A moment hierarchy for spins 1/2 on a polyhedron of 6 triangles and 12 quadrilaterals

All 17 sites have spin s = 1/2. H = Σ J Sᵢ·Sⱼ over 33 bonds:
J = 1 on the path 1–2–…–17, 1–4, 1–12, 2–7, 2–12, 3–6, 4–13, 5–13, 6–8, 8–10, 8–12, 8–13, 9–14, 10–15, 11–16, 12–16, 13–17, 14–17
It has 131,072 states and 6 site symmetries. Enclose its ground-state energy E₀.

Bounds are rounded outwards (lower ones down, upper ones up). Gaps and percentages come from the printed bounds.

Luttinger–Tisza. As a matrix, J + diag(μ) ⪰ 0 for μ = 2.13 on {1,5,7,9,11,17}, 2.96 on {2,4,6,10,14,16}, 2.82 on {3,15} and 2.55 on {8,12,13}. Then H + ½Σ μSᵢ² is a sum of squares, and E₀ ≥ −½Σ μ s(s+1) = −½(6×2.13×0.75 + 6×2.96×0.75 + 2×2.82×0.75 + 3×2.55×0.75) ≥ −16.4363. With s² instead, unentangled states have ⟨H⟩ ≥ −5.4788.

Or split H into solvable pieces and their symmetry images, and add up the minima. S(A) sums the spins on the sites A:
  0.5 S(1,2,12)² ≥ 0.5×(1/2)×(3/2) = 0.375; likewise S(4,5,13)², S(6,7,8)², S(8,9,10)², S(11,12,16)² and S(13,14,17)²
  S₂·S(3,7) ≥ −(1/2)×(1 + 1) = −1; likewise S₄·S(1,3), S₆·S(3,5), S₁₀·S(11,15), S₁₄·S(9,15) and S₁₆·S(15,17)
  0.5 S(8,12,13)² ≥ 0.5×(1/2)×(3/2) = 0.375
Subtract the squares' s(s+1) terms, 10.5×0.75 = 7.875. So E₀ ≥ 6×0.375 − 6×1 + 0.375 − 7.875 = −11.25. Luttinger–Tisza's optimum would make S₂·S(3,7) ≈ −1.44, below its minimum.

From above, couple spins of sizes a and b to c (a ⊗ b → c), step by step. In a coupled state Sᵢ acts as gᵢS(A) (projection theorem), with g = 1 at first. Joining A to B adds the energy K times the product S(A)·S(B), where K = Σ J gᵢgⱼ over the bonds between them:
  Align S(1,3,5) to 3/2: g = 1/3.
  Align S(2,6) to 1: g = 1/2.
  Align S(9,15) to 1: g = 1/2.
  Align S(10,16) to 1: g = 1/2.
  S₁₃ with S₁₇, 1/2 ⊗ 1/2 → 0: product (0 − 0.75 − 0.75)/2 = −0.75, K = 1, energy −0.75.
  S(9,15) with S₁₄, 1 ⊗ 1/2 → 1/2: product (0.75 − 2 − 0.75)/2 = −1, K = 2×1×(1/2) = 1, energy −1; g scales by (2 − 1)/0.75 = 4/3 and −1/3.
  S(10,16) with S₁₁, 1 ⊗ 1/2 → 1/2: product (0.75 − 2 − 0.75)/2 = −1, K = 2×1×(1/2) = 1, energy −1; g scales by (2 − 1)/0.75 = 4/3 and −1/3.
  S₈ with S₁₂, 1/2 ⊗ 1/2 → 0: product (0 − 0.75 − 0.75)/2 = −0.75, K = 1, energy −0.75.
  S(9,14,15) with S(10,11,16), 1/2 ⊗ 1/2 → 0: product (0 − 0.75 − 0.75)/2 = −0.75, K = 3×1×(2/3)×(2/3) = 4/3, energy −1.
  S(1,3,5) with S₄, 3/2 ⊗ 1/2 → 1: product (2 − 3.75 − 0.75)/2 = −1.25, K = 3×1×(1/3) = 1, energy −1.25; g scales by (3.75 − 1.25)/2 = 5/4 and −1/4.
  S(1,3,4,5) with S₇, 1 ⊗ 1/2 → 3/2: product (3.75 − 2 − 0.75)/2 = 0.5, K = 0, energy 0; g scales by (2 + 0.5)/3.75 = 2/3 and 1/3.
  S(1,3,4,5,7) with S(2,6), 3/2 ⊗ 1 → 1/2: product (0.75 − 3.75 − 2)/2 = −2.5, K = 4×1×(5/18)×(1/2) + 2×1×(1/3)×(1/2) = 8/9, energy −20/9.
So E₀ ≤ −2×0.75 − 3×1 − 1.25 − 20/9 = −287/36, with S = 1/2 carried by S(1…7).

Matrix-product states of spin 1/2 keeping 10, 30 and 100 multiplets (1 s) certify E₀ ≤ −8.9534, −8.9720 and −8.9722. From below, minimize ⟨H⟩ over moments that obey ⟨O†O⟩ ≥ 0 for O in a growing span of operators, and two commutator conditions that any ground state meets. Quadratics are Sᵢ·Sⱼ, Sᵢ×Sⱼ and the symmetric traceless tensors SᵢᵃSⱼᵇ. Gaps are relative to the best trial energy, −8.9722:
  the identity and the 17 spins, which is Luttinger–Tisza with the best μ (27 moments, <0.1 s): E₀ ≥ −16.3952, gap 83%
  + quadratics on the 33 bonds (252 moments, 0.1 s): E₀ ≥ −9.9608, gap 11%
  + quadratics on 93 pairs within distance 2 (1074 moments, 1 s): E₀ ≥ −9.5377, gap 6.3%
  + quadratics on all 136 pairs (1259 moments, 3 s): E₀ ≥ −9.4585, gap 5.4%
  + ⟨[H, Sᵢ·Sⱼ×Sₖ]⟩ = 0 (1259 moments, 3 s): E₀ ≥ −9.3919, gap 4.7%
  + ⟨[O†, [H, O]]⟩ ≥ 0 (1259 moments, 14 s): E₀ ≥ −9.3622, gap 4.3%
So −0.55072 ≤ E₀/17 ≤ −0.52777. Entanglement gains at least −5.4788 + 8.9722 = 3.4934, and the enclosure's width, 0.39, is 11% of that.

The quadratics gain 6.9367 in reaching −9.4585. That bound falls to −9.6722 (3% of the gain lost) without Sᵢ·Sⱼ, falls to −9.5878 (2% of the gain lost) without Sᵢ×Sⱼ and falls to −9.4773 (under 1% of the gain lost) without the tensors.

Uncertified mean ⟨Sᵢ·Sⱼ⟩ in the last relaxation (trial state in brackets), for 46 of the 136 pairs:
  distance 1: −0.250 (−0.274) on 6 pairs like 1–2, −0.447 (−0.437) on 6 pairs like 1–4, −0.257 (−0.239) on 6 pairs like 1–12, −0.381 (−0.376) on 6 pairs like 2–3, −0.114 (−0.065) on 6 pairs like 2–12, −0.225 (−0.209) on 3 pairs like 8–12
  distance 2: 0.190 (0.197) on 6 pairs like 1–3
  distance 3: −0.136 (−0.156) on 6 pairs like 1–6
  distance 4: −0.023 (0.020) on 3–15
The pieces' gap of 25% arises as the trial state's unrounded correlations give 0.5 S(1,2,12)² ≈ 0.55 against 0.375, S₂·S(3,7) ≈ −0.81 against −1 and 0.5 S(8,12,13)² ≈ 0.50 against 0.375.

With ⟨H⟩ at most the trial energy, quadratics and commutators certify that in any ground state ⟨Sᵢ·Sⱼ⟩, averaged over the 6 pairs like 2–12, is in [−0.263, 0.05], which leaves its sign open. Likewise S(S+1) ≤ 4, so the total spin is at most 3/2.